Anisotropic chiral Rabi model with a Stark term and a cross-Kerr term: which of two sectors lies lower

A doublet (σz = ±1, σ₊ = σ₋† = |↑⟩⟨↓|) couples to untruncated oscillators a and b. In units of a's quantum,
H = a†a + 1.25b†b + 2.5σz + 0.5σz a†a + 0.05a†a b†b + 0.2(aσ₊ + a†σ₋) + 0.6(b†σ₊ + bσ₋).
E₁ is the lowest energy among the states that H connects to |0,0,↓⟩ (no quanta in a, none in b), and E₂ the same for |0,0,↑⟩. Enclose E₂ − E₁.

Bounds are rounded outwards (lower ones down, upper ones up), and pivots are rounded down. Gaps come from the printed numbers.

First sector. aσ₊ annihilates |0,0,↓⟩, and b†σ₊ and a†σ₋ alternately generate |0,0,↓⟩, |0,1,↑⟩, |1,1,↓⟩, |1,2,↑⟩, |2,2,↓⟩, …. In this chain d(n) = ⟨n|H|n⟩ and β(n) = ⟨n−1|H|n⟩², counting sites from 0.
|j,j,↓⟩: d(2j) = j + 1.25j − 2.5 − 0.5j + 0.05j² = 0.05j² + 1.75j − 2.5, β(2j) = 0.04j.
|j,j+1,↑⟩: d(2j+1) = j + 1.25(j+1) + 2.5 + 0.5j + 0.05j(j+1) = 0.05j² + 2.8j + 3.75, β(2j+1) = 0.36(j+1).
Thus d = −2.5, 3.75, −0.7, 6.6, 1.2, 9.55, 3.2, 12.6, … and β = 0, 0.36, 0.04, 0.72, 0.08, 1.08, 0.12, 1.44, ….

Second sector. bσ₋ annihilates |0,0,↑⟩, and a†σ₋ and b†σ₊ alternately generate |0,0,↑⟩, |1,0,↓⟩, |1,1,↑⟩, |2,1,↓⟩, |2,2,↑⟩, ….
|j,j,↑⟩: d(2j) = j + 1.25j + 2.5 + 0.5j + 0.05j² = 0.05j² + 2.75j + 2.5, β(2j) = 0.36j.
|j+1,j,↓⟩: d(2j+1) = (j+1) + 1.25j − 2.5 − 0.5(j+1) + 0.05j(j+1) = 0.05j² + 1.8j − 2, β(2j+1) = 0.04(j+1).
Thus d = 2.5, −2, 5.3, −0.15, 8.2, 1.8, 11.2, 3.85, … and β = 0, 0.04, 0.36, 0.08, 0.72, 0.12, 1.08, 0.16, ….

In the first sector, ψ = (10, −1) has Σψ² = 101 and Σdψ² = −250 + 3.75 = −246.25, and the links subtract 2(10√0.36) ≥ 12, so ⟨H⟩ ≤ (−246.25 − 12)/101 ≤ −2.556. For any weight q > 0, a link can lower the energy by at most qψ(n)² + (β/q)ψ(n−1)², by a completed square. So H ≥ diag R, with R(n) = d(n) − q(n) − β(n+1)/q(n+1) and q(0) = 0. In the second sector, q(2j) = 3.2j and q(2j+1) = 0.8(j+1) give
R(2j) = 0.05j² + 2.75j + 2.5 − 3.2j − 0.05 = 0.05j² − 0.45j + 2.45,
R(2j+1) = 0.05j² + 1.8j − 2 − 0.8(j+1) − 0.1125 = 0.05j² + j − 2.9125.
Beyond site 3, R(n) ≥ R(5) = −0.7125 ≥ x = −2.059, so there the pivots of H − x, eliminated inwards by p(n) = d(n) − x − β(n+1)/p(n+1), are at least q(n). From q(4) = 6.4, rounding down:
p(3): 1.909 − 0.72/6.4 → 1.796
p(2): 7.359 − 0.08/1.796 → 7.314
p(1): 0.059 − 0.36/7.314 → 0.009
p(0): 4.559 − 0.04/0.009 → 0.114
All are positive, so E₂ ≥ −2.059 > −2.556 ≥ E₁.

Conversely, for E₂, ψ = (2, −50, 4, −1) has Σψ² = 2521 and Σdψ² = 10 − 5000 + 84.8 − 0.15 = −4905.35, and the links subtract 2(100√0.04 + 200√0.36 + 4√0.08) ≥ 282.2, so ⟨H⟩ ≤ (−4905.35 − 282.2)/2521 ≤ −2.057. For E₁, q(2j) = 1.6j and q(2j+1) = 3.2(j+1) give
R(2j) = 0.05j² + 1.75j − 2.5 − 1.6j − 0.1125 = 0.05j² + 0.15j − 2.6125,
R(2j+1) = 0.05j² + 2.8j + 3.75 − 3.2(j+1) − 0.025 = 0.05j² − 0.4j + 0.525.
Beyond site 3, R(n) ≥ R(4) = −2.1125 ≥ x = −2.559, and from q(4) = 3.2:
p(3): 9.159 − 0.08/3.2 → 9.134
p(2): 1.859 − 0.72/9.134 → 1.78
p(1): 6.309 − 0.04/1.78 → 6.286
p(0): 0.059 − 0.36/6.286 → 0.001
Hence 0.497 ≤ E₂ − E₁ ≤ −2.057 + 2.559 = 0.502.

With more digits, and the two gaps' sum relative to the splitting of about 0.499:
last site kept | E₁ | E₂ | both gaps/splitting | decided | time
1 | [−2.55731, −2.55707] | [−2.13, −2.00] | 0.26 | yes | 7 ms
2 | [−2.557286, −2.557272] | [−2.05804, −2.05770] | 7.1e-4 | yes | 7 ms
3 | [−2.557281155, −2.557281129] | [−2.058001, −2.057982] | 3.8e-5 | yes | 7 ms
So 0.499280 ≤ E₂ − E₁ ≤ 0.499300 from the last row, against 0.5 without the coupling. The last row's upper states have ⟨a†a⟩ ≈ 1.15e-4, ⟨b†b⟩ ≈ 0.00915 and ⟨σz⟩ ≈ −0.982, against ⟨a†a⟩ ≈ 0.998, ⟨b†b⟩ ≈ 0.00681 and ⟨σz⟩ ≈ −0.983 (uncertified).

With the couplings scaled by λ:
λ | E₂ − E₁
0.25 | [0.4999, 0.5000]
0.5 | [0.4998, 0.4999]
0.75 | [0.4996, 0.4997]
1 | [0.4992, 0.4993]
1.25 | [0.4987, 0.4988]
1.5 | [0.4981, 0.4982]
2 | [0.4959, 0.4960]